A spin glass with unequal bonds on the trellis lattice, repeating every 18 sites

The infinite trellis lattice has sites (0,0), (0,1), repeated with periods (2,0) and (1,2), with metric R² = x² + 3y². Spins σ = ±1 have H = −Σ J σσ′, with bonds on the pairs at R² = 3 and those at 4. The couplings have periods (6,0) and (3,6). A cell's sites are a (0,0), b (2,0), c (4,0), d (0,1), e (2,1), f (4,1), g (1,2), h (3,2), i (5,2), j (1,3), k (3,3), l (5,3), m (2,4), n (4,4), o (6,4), p (2,5), q (4,5), r (6,5). Two letters name a bond, which may cross into the next cell. Unless listed, J = 1.

Sample 1: J = −1 on ap, bq, cf, cr, di, eg, hk, jm, kn, nq; J = −2 on ac, bc; J = 2 on ab, fh, hi, il, jk, kl, mo, mp; J = −3 on de, pq; J = 3 on aq, be, jl, km, or.
Sample 2: J = −1 on cf, cp, df, il; J = −2 on di, jk, mn; J = 2 on ap, aq, be, ef, nq; J = 3 on cr, pq.
Sample 3: J = −1 on ab, cp, dg, di, eg, fi, gh, hk, jl, no, nq, pq; J = −2 on ad, ap, ef; J = 2 on ac, bc, de, df, il, jk, jo, km, pr, qr; J = −3 on eh, kl; J = 3 on br, fh, gi, gj, hi, mn.
Sample 4: J = −1 on br, cr, pr; J = −2 on qr; J = 2 on bq, di, fi, gh, hk, kl, lo, or; J = −3 on cp; J = 3 on ab, ad, ap, be, ef, fh, jk, jl, jo, nq.

Bound each sample's ground-state energy per cell, E₀, over all configurations of the infinite lattice.

Per cell, E = −S + 2W, where S is the sum of the strengths |J|, and W is that sum over the broken (positive) terms. A loop with a negative product of J is frustrated: it must break a bond. If such loops are weighted so that those through each term add to at most its strength, their total weight is at most W. Those tried here repeat no letter, and loops must close in the infinite lattice.

Sample 1 has S = 69. Its shortest candidates have 3 terms (abq, bqr, cpr, dfi, dgi, egh, jkm, jmo, kln, kmn), and the best weights give W ≥ 6. Breaking bq, cp, di, eg, jm, kn in every cell would pay for these, but gives abed no break. Allowing up to 4, 5, 6, 7 terms (24, 42, 76, 156 candidates) gives 9, 10, 10, 11.
The certificate puts weight 1 on abq, cpr, dfi, jmo, kmn, abed, hilk, norq, defhg, acbromp, egjklih. So E₀ ≥ −69 + 2·11 = −47.
Setting σ = +1 only on c, d, q, and reversing all spins with each step of (3,6), breaks ad, bq, br, cr, df, dg, eg, hk, jm, kn, qr, so W = 11 and E₀ = −47. The shortest loops proved 55% of W. A ground state can break terms with spare strength only at zero density, and here these are ac, aq, bc, be, cf, de, fh, gi, jk, jl, km, ln, lo, mp, or, pq.

Sample 2 has S = 57. Its shortest candidates have 3 terms (acp, cpr, dgi, jkm, kmn), and the best weights give W ≥ 3. Breaking cp, dg, km in every cell would pay for these, but gives bcfe no break. Allowing up to 4, 5, 6 terms (16, 32, 66 candidates) gives 6, 6, 7.
The certificate puts weight 1 on acp, dgi, jkm, bcfe, ghkj, mnqp, mnqpro. So E₀ ≥ −57 + 2·7 = −43.
Setting σ = −1 only on k, l, n, o, p, q, r, and reversing all spins with each step of (6,0) or (3,6), breaks ac, cf, gi, hk, km, mp, pr, so W = 7 and E₀ = −43. The shortest loops proved 43% of W.

Sample 3 has S = 74. Its shortest candidates have 3 terms (abq, cpr, egh, fhi, jlo, kln, lno), and the best weights give W ≥ 6. Breaking ab, cp, eg, fi, kn, lo in every cell would pay for these, but gives acfd no break. Allowing up to 4, 5 terms (20, 44 candidates) gives 9, 11.
The certificate puts weight 1 on fhi, jlo, kln, acfd, acrp, bcpr, dehg, dfhi, adebq, abrqp, egjkh. So E₀ ≥ −74 + 2·11 = −52.
Setting σ = +1 only on d, e, g, j, k, m, n, p, and reversing all spins with each step of (6,0), breaks ab, ac, be, cp, dg, di, eg, fi, jl, ln, so W = 11 and E₀ = −52. The shortest loops proved 55% of W. Strength is spare on bc, br, ef, eh, fh, gi, gj, hi, il, jk, jm, jo, kl, km, mn, mo, mp, no, nq, or, qr.

Sample 4 has S = 76. Its shortest candidates have 3 terms (acp, cpr), and the best weights give W ≥ 2. Breaking ac, cr in every cell would pay for these, but gives bcpr no break. Allowing up to 4, 5 terms (6, 12 candidates) gives 3, 5.
The certificate puts weight 1 on acp, cpr, norq, adfcp, lnqro. So E₀ ≥ −76 + 2·5 = −66.
Setting σ = −1 only on r breaks cp, or, so W = 5 and E₀ = −66. The shortest loops proved 40% of W.

All this took 0.3 s, with the cell's loops already listed.